Building the Kantorovich potential of five electrons on 12 sites of a simple cubic lattice

A finite lattice model has five electrons, at most one per site. The sites are A (0,1,0), B (0,0,1), C (1,0,1), D (0,1,1), E (1,1,1), F (2,1,1), G (0,2,1), H (1,2,1), J (2,2,1), K (0,0,2), L (0,1,2), M (1,1,2). The Coulomb pair energy 60/r is rounded to w = 60, 42, 35, 30, 27, 24, 21, 20 at squared distances r² = 1, 2, 3, 4, 5, 6, 8, 9. The mean occupations are ρ = A 0.3, B 0.5, C 0.9, D 0.4, E 0.5, F 0.4, G 0.3, H 0.3, J 0.3, K 0.4, L 0.3, M 0.4. A plan is a mixture of configurations (lists of occupied sites) with these means, and V is the least mean repulsion of any plan. No quantum state with these occupations has less.

The pair energies are
   B  C  D  E  F  G  H  J  K  L  M
A 42 35 60 42 27 42 35 24 27 30 27
B    60 60 42 27 30 27 21 60 42 35
C       42 60 42 27 30 27 42 35 42
D          60 30 60 42 27 42 60 42
E             60 42 60 42 35 42 60
F                27 42 60 24 27 42
G                   60 30 27 42 35
H                      60 24 35 42
J                         20 24 35
K                            60 42
L                               60

Given any potential u on the sites, call a configuration's repulsion minus its sum of u its net energy. If c is the lowest of the 792 net energies, averaging gives V ≥ c + Σ u_i ρ_i. Start from the Hartree potential Σ_{j≠i} w_ij ρ_j, rounded: u = A 169, B 196, C 173, D 218, E 229, F 175, G 172, H 188, J 154, K 176, L 196, M 195. The lowest is ABEJL, with c = 351 − 169 − 196 − 229 − 154 − 196 = −593, so V ≥ −593 + 937.5 = 344.5.

If every lowest configuration has at most k electrons in a set S, but ρ(S) > k, raising u on S by δ gains δ(ρ(S) − k), until a fuller configuration ties. Each step scans many sets for an S with a large gain. It lists the configurations that are lowest, then one that ties with them soonest and its present net energy.
1. S = C has ρ = 0.9 but gets none from ABEJL. CDFHK has 1 there, at 360 − 173 − 218 − 175 − 188 − 176 = −570, so δ = 23. Now u = (169, 196, 196, 218, 229, 175, 172, 188, 154, 176, 196, 195), c = −593, V ≥ 365.2.
2. S = CEM has ρ = 1.8 but gets 1 from ABEJL, CDFHK. ACEJL has 2 there, at 361 − 169 − 196 − 229 − 154 − 196 = −583, so δ = 10. Now u = (169, 196, 206, 218, 239, 175, 172, 188, 154, 176, 196, 205), c = −603, V ≥ 373.2.
3. S = ABCDG has ρ = 2.4 but gets 2 from ABEJL, ACEJL, CDFHK, CDHKM. ACDJM has 3 there, at 361 − 169 − 206 − 218 − 154 − 205 = −591, so δ = 12. Now u = (181, 208, 218, 230, 239, 175, 184, 188, 154, 176, 196, 205), c = −627, V ≥ 378.
4. S = BCEFKLM has ρ = 3.4 but gets at most 3 from ABEJL, ACDJM, ACEJL, BCDHM, BCGJM, CDFHK, CDHKM. BCEGL has 4 there, at 422 − 208 − 218 − 239 − 184 − 196 = −623, so δ = 4. Now u = (181, 212, 222, 230, 243, 179, 184, 188, 154, 180, 200, 209), c = −639, V ≥ 379.6.
5. S = ABCDEFKLM has ρ = 4.1 but gets at most 4 from ABEJL, ACEJL, BCDHM, BCEGL, BCFGM, BCGJM, CDFHK, CDHKM. ABEFL has 5 there, at 381 − 181 − 212 − 243 − 179 − 200 = −634, so δ = 5. Now u = (186, 217, 227, 235, 248, 184, 184, 188, 154, 185, 205, 214), c = −659, V ≥ 380.1.
6. S = BCJK has ρ = 2.1 but gets at most 2 from ABEFL, ABEJL, ACEJL, BCDHM, BCEGL, BCFGM, CDFHK, CDHKM. BCDJM has 3 there, at 391 − 217 − 227 − 235 − 154 − 214 = −656, so δ = 3. Now u = (186, 220, 230, 235, 248, 184, 184, 188, 157, 188, 205, 214), c = −665, V ≥ 380.4.
7. S = ABCDEFKLM has ρ = 4.1 but gets 4 from ABEJL, ACEJL, BCDHM, BCDJM, BCEGL, BCEJL, BCFGM, CDFHK, CDHKM. ABEFL has 5 there, at 381 − 186 − 220 − 248 − 184 − 205 = −662, so δ = 3. Now u = (189, 223, 233, 238, 251, 187, 184, 188, 157, 191, 208, 217), c = −677, V ≥ 380.7.
8. S = ABCK has ρ = 2.1 but gets 2 from ABEFL, ABEJL, ACEJL, BCDHM, BCDJM, BCEGL, BCEJL, BCFGM, CDFHK, CDHKM. ABCHM has 3 there, at 375 − 189 − 223 − 233 − 188 − 217 = −675, so δ = 2. Now u = (191, 225, 235, 238, 251, 187, 184, 188, 157, 193, 208, 217), c = −681, V ≥ 380.9.

No set is short now, yet the lowest configurations still can't be mixed into ρ. Maximizing over all potentials at once, a linear program, gives u = (192, 226, 236, 237, 252, 186, 184, 186, 157, 196, 205, 216), c = −681 and V ≥ 381.6. Its lowest configurations do yield a plan, which attains that bound:
probability | configuration | repulsion | sum of u
0.3 | CDFHK | 42 + 42 + 30 + 42 + 30 + 42 + 42 + 42 + 24 + 24 = 360 | 1041
0.2 | BCEGM | 60 + 42 + 30 + 35 + 60 + 27 + 42 + 42 + 60 + 35 = 433 | 1114
0.1 | ABCEL | 42 + 35 + 42 + 30 + 60 + 42 + 42 + 60 + 35 + 42 = 430 | 1111
0.1 | ABEJL | 42 + 42 + 24 + 30 + 42 + 21 + 42 + 42 + 42 + 24 = 351 | 1032
0.1 | ACEJL | 35 + 42 + 24 + 30 + 60 + 27 + 35 + 42 + 42 + 24 = 361 | 1042
0.1 | BCFGM | 60 + 27 + 30 + 35 + 42 + 27 + 42 + 27 + 42 + 35 = 367 | 1048
0.1 | CDJKM | 42 + 27 + 42 + 42 + 27 + 42 + 42 + 20 + 35 + 42 = 361 | 1042
Hence V = 0.3·360 + 0.2·433 + 0.1·430 + 0.1·351 + 0.1·361 + 0.1·367 + 0.1·361 = 381.6, which is 87.44 below the mean field, Σ_{i<j} w_ij ρ_i ρ_j = 469.04. Relative to that 87.44, the gap was 42% initially, 9.6% after step 2, 2.3% after step 4, 1.4% after step 6 and 0.80% after step 8.